Classical Heisenberg spins on the maple-leaf lattice, with J₁, J₁′, J₁″, J₂ and J₂″

The infinite maple-leaf lattice consists of the integer points (x, y) with x + 3y not divisible by 7, with metric R² = x² + xy + y². Each site has a classical unit vector S in three dimensions, and H = Σ J Sᵢ·Sⱼ, counting each pair once, with couplings labelled by symmetry class.

class | R² | example | pairs per site
1 | 1 | (1,0) to (2,0) | 1
1′ | 1 | (1,0) to (0,1) | 1
1″ | 1 | (0,1) to (1,1) | 1/2
2 | 3 | (−1,0) to (0,1) | 1
2″ | 3 | (1,0) to (0,2) | 1/2

Bound the ground-state energy per site, E₀, for (J₁, J₁′, J₁″, J₂, J₂″) = (12, 8, 5, 1, 3), (−20, 17, 4, 3, 2), (−8, −6, 6, 1, 1) and (3, −3, 1, 1, 2).

Decimal bounds are rounded outwards (lower ones down, upper ones up). The field that saturates the spins is rounded up, and gaps come from the printed bounds.

The Luttinger–Tisza method relaxes |S| = 1 on every site to ⟨|S|²⟩ = 1 on average. The energy is then a quadratic form in Fourier modes, so E₀ ≥ min λ(k), where λ is the lowest eigenvalue of Λ = ½ Σ J e^(ik·r), summed over the separations r from one sublattice to another. Here k·r = ux + vy, and the sublattices are those of (0,1), (0,2), (2,0), (2,1), (1,0) and (1,1). The nonzero upper entries are
Λ₁₂ = Λ₅₆ = (1/2)J₁ e^(iv) + (1/2)J₂ e^(i(−u−v))
Λ₁₃ = Λ₄₆ = (1/2)J₁′ e^(−iu)
Λ₁₄ = Λ₃₆ = (1/2)J₁ e^(i(−u+v)) + (1/2)J₂ e^(i(u−2v))
Λ₁₅ = Λ₂₆ = (1/2)J₁′ e^(i(u−v))
Λ₁₆ = (1/2)J₁″ e^(iu) + (1/2)J₂″ e^(i(−2u+v))
Λ₂₃ = Λ₄₅ = (1/2)J₁′ e^(iv)
Λ₂₄ = Λ₃₅ = (1/2)J₁ e^(−iu) + (1/2)J₂ e^(i(2u−v))
Λ₂₅ = (1/2)J₁″ e^(i(−u+v)) + (1/2)J₂″ e^(i(u−2v))
Λ₃₄ = (1/2)J₁″ e^(iv) + (1/2)J₂″ e^(i(−u−v))

Symmetric points of the zone, with some exact eigenvalues, are:
k₁ = (0°, 0°): (J₁′ − J₁ − J₁″ − J₂ − J₂″)/2 (×2), (2J₁ − 2J₁′ − J₁″ + 2J₂ − J₂″)/2, (J₁″ + J₂″ − J₁ − J₁′ − J₂)/2 (×2), (2J₁ + 2J₁′ + J₁″ + 2J₂ + J₂″)/2
k₂ = (51.4°, −25.7°)
k₃ = (85.7°, 17.1°)

For (12, 8, 5, 1, 3), in terms of each class's mean C = ⟨Sᵢ·Sⱼ⟩, the energy per site is E = 12C₁ + 8C₁′ + (5/2)C₁″ + C₂ + (3/2)C₂″ ≥ −25. A squared sum of the spins a, b, c, … of a cluster is never negative, and averaging it over the cluster's symmetry images constrains these means. Brackets give the classes of its pairs. Elaborate squares can do better than simple ones, but are listed only where they match the best bound from λ.
On the equilateral triangle a (1,0), b (2,0), c (1,1) [all pairs in class 1], ⟨|a + b + c|²⟩ = 3 + 6C₁, so L₁ = 1 + 2C₁ ≥ 0.
On the triangle a (1,0), b (−1,1), c (0,1) [ac, bc in class 1′; ab in 2], ⟨|a + b + 2c|²⟩ = 6 + 8C₁′ + 2C₂, so L₂ = 3 + 4C₁′ + C₂ ≥ 0.
On (1,0), (0,1), (1,1) [ac in 1; ab in 1′; bc in 1″], L₃ = ⟨|a + b + c|²⟩ = 3 + 2C₁ + 2C₁′ + 2C₁″ ≥ 0.
On the rhombus a (1,0), b (0,1), c (1,1), d (0,2) [ac, bd in 1; ab, cd in 1′; bc in 1″; ad in 2″], ⟨|a + b + c + d|²⟩ = 4 + 4C₁ + 4C₁′ + 2C₁″ + 2C₂″, so L₄ = 2 + 2C₁ + 2C₁′ + C₁″ + C₂″ ≥ 0. So E + 23/2 = 4L₁ + L₂ + (1/2)L₃ + (3/2)L₄ ≥ 0.
In floating point, λ = −13/2, −10.5491, −11.0622 at the symmetric points. The least found is −11.0622, at k₃. A grid of N steps along each reciprocal period misses at most B(2π/N)²/8, where B sums bounds on Λ's second derivatives in those phases. With B = 48/7, the grids N = 8, 64, 8192 (refined only where needed, in interval arithmetic) have the least λ = −11.0186, −11.0614, −11.06218, and so prove E₀ ≥ −11.55, −11.0697, −11.0622, in 0.4 s.
Coplanar spins at azimuth k·r + φ on the site at r (one φ for each sublattice), with k = (85.7°, 17.1°), φ = (0°, 102.9°, −102.5°, −51.4°, 103.2°, −153.9°), all at polar angle 90° (as whenever none is given), have C = (−1/2, −0.98969, 0.37083, 1.00000, 0.61887) and E ≤ −11.0621. So −11.0622 ≤ E₀ ≤ −11.0621. Relative to the size of the upper bound, the gaps were 126% (bonds), 4.0% (squares) and 0.00090% (Luttinger–Tisza, all from the grid and rounding). The lower bound used only ⟨|S|²⟩ = 1, so it holds for every mode. The uniform mode has eigenvalue 25, so at magnetization M, E ≥ −11.0622 + 36.0622M², and a field h ≥ 72.13, which adds −hM, saturates the spins.

For (−20, 17, 4, 3, 2), E = −20C₁ + 17C₁′ + 2C₁″ + 3C₂ + C₂″ ≥ −43. Better, E + 37 = 3L₂ + 20(1 − C₁) + 5(1 + C₁′) + 2(1 + C₁″) + (1 + C₂″) ≥ 0.
Here λ = −37, −29.8399, −24.5485 at the symmetric points. The least found is −37, at k₁.
Collinear spins with k = (0°, 0°), φ = (0°, 0°, 180°, 0°, 180°, 180°) have C = (1, −1, −1, 1, −1) and E = −37. So E₀ = −37. The gaps were 16% (bonds) and 0 (squares).

For (−8, −6, 6, 1, 1), E = −8C₁ − 6C₁′ + 3C₁″ + C₂ + (1/2)C₂″ ≥ −37/2.
On (1,0), (0,1), (0,2) [bc in 1; ab in 1′; ac in 2″], ⟨|a + b − 2c|²⟩ = 6 − 4C₁ + 2C₁′ − 4C₂″, so L₅ = 3 − 2C₁ + C₁′ − 2C₂″ ≥ 0.
On the sites of L₂, L₆ = ⟨|a + b − c|²⟩ = 3 − 4C₁′ + 2C₂ ≥ 0.
On the sites of L₃, L₇ = ⟨|b + c − a|²⟩ = 3 − 2C₁ − 2C₁′ + 2C₁″ ≥ 0.
On (1,−1), (−1,0), (0,1) [all pairs in class 2], ⟨|a + b + c|²⟩ = 3 + 6C₂, so L₈ = 1 + 2C₂ ≥ 0.
On the sites of L₄, ⟨|b + c − a − d|²⟩ = 4 − 4C₁ − 4C₁′ + 2C₁″ + 2C₂″, so L₉ = 2 − 2C₁ − 2C₁′ + C₁″ + C₂″ ≥ 0. So E + 167/16 = (9/8)L₅ + (11/32)L₆ + (1/8)L₇ + (5/32)L₈ + (11/4)L₉ ≥ 0.
Here λ = −19/2, −9.6622, −9 at the symmetric points. The least found is −9.8131, at k = (33°, −13.8°). With B = 32/7, the grids N = 8, 64, 8192 have the least λ = −9.8013, −9.8130, −9.81305, and so prove E₀ ≥ −10.16, −9.8186, −9.8131, in 0.6 s. The eigenvector there would need |S|² = (1.177, 0.776, 1.047, 1.047, 0.776, 1.177) on the sublattices.
Coplanar spins with k = (42.4°, 16°), φ = (0°, 2.9°, −13.2°, 45.2°, 29.2°, 32.1°) have C = (0.96415, 0.71022, 0.51205, 0.25661, 0.86785) and E ≤ −9.7478. Noncoplanar spins, optimized in the 36-site cell with periods (5,−4), (3,6) (directions not listed), have C = (0.951167, 0.624767, 0.366788, 0.066893, 0.830417) and E ≤ −9.7754. So −9.8131 ≤ E₀ ≤ −9.7754. The gaps were 89% (bonds), 6.8% (squares) and 0.39% (Luttinger–Tisza).

For (3, −3, 1, 1, 2), E = 3C₁ − 3C₁′ + (1/2)C₁″ + C₂ + C₂″ ≥ −17/2. Better, E + 5 = 2L₁ + (1/2)L₆ + (1/2)L₉ + (1/2)(1 + C₂″) ≥ 0.
Here λ = −5, −4.1990, −4.2749 at the symmetric points. The least found is −5, at k₁.
Coplanar spins with k = (0°, 0°), φ = (0°, 120°, 60°, −120°, −60°, 180°) have C = (−1/2, 1/2, −1, −1/2, −1) and E = −5. So E₀ = −5. The gaps were 70% (bonds) and 0 (squares).